An SU(N) antiferromagnet on a graph of six sites and nine bonds

Each site has one of N colours A, B, …, and Pᵢⱼ swaps two sites. Enclose the lowest eigenvalue E₀ of
  (a) H = 2P₁₂ + 2P₂₃ + 2P₂₄ + P₃₄ + 2P₃₅ + 2P₃₆ + 2P₄₅ + 2P₄₆ + P₅₆, with N = 3
  (b) H = 2P₁₂ + 2P₂₃ + 2P₂₄ + 4P₃₄ + 4P₃₅ + 4P₃₆ + 4P₄₅ + 4P₄₆ + P₅₆, with N = 3
  (c) H = P₁₂ + 3P₂₃ + 3P₂₄ + 2P₃₄ + 2P₃₅ + 2P₃₆ + 2P₄₅ + 2P₄₆ + 3P₅₆, with N = 3

Bounds are rounded outwards (lower ones down, upper ones up). Percentages come from the rounded numbers as printed.

(a) Each swap is ±1, so E₀ ≥ −16. A group of sites is classified by Young diagrams of at most N rows, written by their row lengths. The sum of the swaps of a new site with the group equals the content of the new box, its column minus its row (Jucys and Murphy). Too few colours forbid the lowest contents. All the swaps within a group add up to the sum of its contents. The swaps of two new sites with a group add up to their two contents minus their own swap, which must be 1 if their boxes share a row and −1 if they share a column. Split H into the left sides of
  P₁₂ + P₂₃ + P₂₄ ≥ −2: site 2's box has content at least 1 − N = −2
  P₂₃ + P₃₅ + P₃₆ + P₂₄ + P₄₅ + P₄₆ ≥ −3: adding 3 and 4 to {2, 5, 6} gives at least 1 + 2 − 1 from (1, 1, 1), 0 − 2 − 1 from (2, 1), −1 + 0 − 1 from (3)
  P₃₄ + P₃₅ + P₃₆ + P₄₅ + P₄₆ + P₅₆ ≥ −2: the narrowest diagram has contents 0, −1, −2, 1
  P₁₂ ≥ −1
The shared terms add up: 1 + 1 = 2 for P₁₂, P₂₃, P₂₄, P₃₅, P₃₆, P₄₅, P₄₆. So E₀ ≥ −8.

For an upper bound, take the antisymmetric states of colours ABC on sites 1, 2 and 3; ABC on sites 4, 5 and 6. A swap is −1 within a group, and between groups its mean is the chance that the two colours agree. So ⟨H⟩ = 2·(−1) + 2·(−1) + 2·(1/3) + 1/3 + 2·(1/3) + 2·(1/3) + 2·(−1) + 2·(−1) − 1 = −20/3 ≤ −6.6666.

Hence −8 ≤ E₀ ≤ −6.6666, a gap of 11% of the trial energy's depth below the spectrum's mean (at 16/3). Numerically (uncertified) E₀ ≈ −8.0000, so the upper bound has all of the slack.

(b) Each swap is ±1, so E₀ ≥ −27. Split H into the left sides of
  P₃₅ + P₃₆ + P₄₅ + P₄₆ ≥ −2: adding 3 and 4 to {5, 6} gives at least 1 − 2 − 1 from (1, 1), −1 + 0 − 1 from (2)
  (1/2)(P₂₃ + P₃₅ + P₃₆ + P₂₄ + P₄₅ + P₄₆) ≥ −3/2: adding 3 and 4 to {2, 5, 6} gives at least 1 + 2 − 1 from (1, 1, 1), 0 − 2 − 1 from (2, 1), −1 + 0 − 1 from (3)
  (3/2)(P₂₃ + P₃₄ + P₃₅ + P₃₆) ≥ −3: site 3's box has content at least −2
  (3/2)(P₂₄ + P₃₄ + P₄₅ + P₄₆) ≥ −3: site 4's box has content at least −2
  P₃₄ + P₃₅ + P₃₆ + P₄₅ + P₄₆ + P₅₆ ≥ −2: the narrowest diagram has contents 0, −1, −2, 1
  2P₁₂ ≥ −2
Here 1 + 1/2 + 3/2 + 1 = 4 for P₃₅, P₃₆, P₄₅, P₄₆; 1/2 + 3/2 = 2 for P₂₃, P₂₄; 3/2 + 3/2 + 1 = 4 for P₃₄. So E₀ ≥ −27/2 = −13.5.

For an upper bound, take the antisymmetric states of colours ABC on sites 1, 2 and 6; ABC on sites 3, 4 and 5. So ⟨H⟩ = 2·(−1) + 2·(1/3) + 2·(1/3) + 4·(−1) + 4·(−1) + 4·(1/3) + 4·(−1) + 4·(1/3) + 1/3 = −29/3 ≤ −9.6666.

Hence −13.5 ≤ E₀ ≤ −9.6666, a gap of 21% of the trial energy's depth below the spectrum's mean (at 9). Numerically E₀ ≈ −12.0721, so the upper bound has 63% of the slack.

(c) Each swap is ±1, so E₀ ≥ −20. Split H into the left sides of
  P₂₃ + P₂₄ + P₃₅ + P₄₅ ≥ −2: adding 2 and 5 to {3, 4} gives at least 1 − 2 − 1 from (1, 1), −1 + 0 − 1 from (2)
  P₂₃ + P₂₄ + P₃₆ + P₄₆ ≥ −2: adding 2 and 6 to {3, 4} gives at least 1 − 2 − 1 from (1, 1), −1 + 0 − 1 from (2)
  P₁₂ + P₂₃ + P₂₄ ≥ −2: site 2's box has content at least −2
  P₃₄ + P₃₅ + P₄₆ + P₅₆ ≥ −2: adding 3 and 6 to {4, 5} gives at least 1 − 2 − 1 from (1, 1), −1 + 0 − 1 from (2)
  P₃₄ + P₃₆ + P₄₅ + P₅₆ ≥ −2: adding 3 and 5 to {4, 6} gives at least 1 − 2 − 1 from (1, 1), −1 + 0 − 1 from (2)
  P₅₆ ≥ −1
Here 1 + 1 + 1 = 3 for P₅₆, P₂₃, P₂₄; 1 + 1 = 2 for P₃₅, P₄₅, P₃₆, P₄₆, P₃₄. So E₀ ≥ −11.

For an upper bound, take the antisymmetric states of colours ABC on sites 1, 2 and 3; ABC on sites 4, 5 and 6. So ⟨H⟩ = −1 + 3·(−1) + 3·(1/3) + 2·(1/3) + 2·(1/3) + 2·(1/3) + 2·(−1) + 2·(−1) + 3·(−1) = −8.

Hence −11 ≤ E₀ ≤ −8, a gap of 20% of the trial energy's depth below the spectrum's mean (at 20/3). Numerically E₀ ≈ −9.0000, so the lower bound has 67% of the slack.